Smearing bounds for an electron gas in three bands

Point charges Z fill space on a rigid background of charge density −3/(4πr_s³), with Coulomb forces, in Hartree units. We bound the ground-state energy per particle, ε, at r_s = 0.3, 0.6, 4 and 50.

Species | Fixed share | Z | Principal masses | Statistics
A | 0.5 | 1 | 1, 1, 5 | Fermi, two flavours
B | 0.3 | 1 | 5, 5, 100 | Fermi, eight flavours
C | 0.2 | 1 | 8, 8, 160 | Fermi, eight flavours

Bounds are rounded outwards (lower ones down, upper ones up) unless marked ≈, and each species' trial energy is rounded up. Gaps come from the printed numbers.

Following Lieb and Narnhofer, smear each charge over a radius R, with a share Q(y) of it within yR. By Newton's theorem that lowers the repulsion, and with the self-energies Z²α/R added the electrostatic energy is positive. Here α = (1 + ∫₀¹Q²/y² dy)/2. The background costs ZβR²/(2r_s³) more, with β = ∫₀¹y² dQ. The best R = r_s∛(Zα/β) bounds the potential energy by −cZ^(5/3)/r_s, where c = (3/2)∛(α²β).

(a) The density ∝ (1 + 3y)(1 − y⁴)/y has Q = (21/38)y² + (21/19)y³ − (7/38)y⁶ − (9/19)y⁷, so Q²/y² = (441/1444)y² + (441/361)y³ + (441/361)y⁴ − (147/722)y⁶ − (336/361)y⁷ − (378/361)y⁸ + (49/1444)y¹⁰ + (63/361)y¹¹ + (81/361)y¹². Then 2α = 1 + 147/1444 + 441/1444 + 441/1805 − 21/722 − 42/361 − 42/361 + 49/15884 + 21/1444 + 81/4693 = 735441/516230, and β = 21/76 + 63/95 − 21/152 − 7/19 = 329/760. So ∛(α/β) = 1.181 and c ≤ 0.9051.

(b) The density ∝ y³(1 + 3y²) has Q = (4/13)y⁶ + (9/13)y⁸, so Q²/y² = (16/169)y¹⁰ + (72/169)y¹² + (81/169)y¹⁴. Then 2α = 1 + 16/1859 + 72/2197 + 27/845 = 129696/120835, and β = 3/13 + 36/65 = 51/65. So ∛(α/β) = 0.8811 and c ≤ 0.9137.

(c) The density ∝ (1 + 4y²)(1 − y)/y has Q = (15/11)y² − (10/11)y³ + (30/11)y⁴ − (24/11)y⁵, so Q²/y² = (225/121)y² − (300/121)y³ + (1000/121)y⁴ − (120/11)y⁵ + (1380/121)y⁶ − (1440/121)y⁷ + (576/121)y⁸. Then 2α = 1 + 75/121 − 75/121 + 200/121 − 20/11 + 1380/847 − 180/121 + 64/121 = 1275/847, and β = 15/22 − 6/11 + 20/11 − 120/77 = 61/154. So ∛(α/β) = 1.239 and c ≤ 0.9116.

The uniform ball has α = β = 3/5 and c = 9/10, the best of these. Ideal Fermi seas, with the masses' geometric mean, bound the kinetic energy by (0.5 × 0.40707 + 0.3 × 0.014479 + 0.2 × 0.0069059)/r_s² ≈ 0.20926/r_s². From above, fermions take the best of a Fermi sea, a polarized one and a polarized determinant of Gaussians on a bcc lattice. The species are either mixed but independent, or apart in neutral domains, and the table has each one's energy per particle.

r_s | 0.3 | 0.6 | 4 | 50
ε ≥, (a) | −0.692 | −0.928 | −0.2132 | −0.01802
ε ≥, (b) | −0.721 | −0.942 | −0.2154 | −0.01820
ε ≥, (c) | −0.714 | −0.939 | −0.2149 | −0.01815
ε ≥, uniform balls | −0.675 | −0.919 | −0.2120 | −0.01792
A mixed | 3.376 (sea) | 0.558 (sea) | −0.0680 (polarized) | −0.01165 (crystal)
B mixed | −0.435 (polarized) | −0.378 (polarized) | −0.1119 (crystal) | −0.01113 (crystal)
C mixed | −0.635 (polarized) | −0.454 (crystal) | −0.1064 (crystal) | −0.00992 (crystal)
ε ≤, mixed | 1.431 | 0.075 | −0.0888 | −0.01114
A apart | 5.735 (sea) | 1.073 (sea) | −0.0724 (polarized) | −0.01428 (crystal)
B apart | −0.446 (sea) | −0.446 (polarized) | −0.1547 (crystal) | −0.01635 (crystal)
C apart | −0.714 (polarized) | −0.581 (polarized) | −0.1691 (crystal) | −0.01667 (crystal)
ε ≤, apart | 2.591 | 0.287 | −0.1164 | −0.01537
best gap/(0.9/r_s) | 70% | 66% | 42% | 14%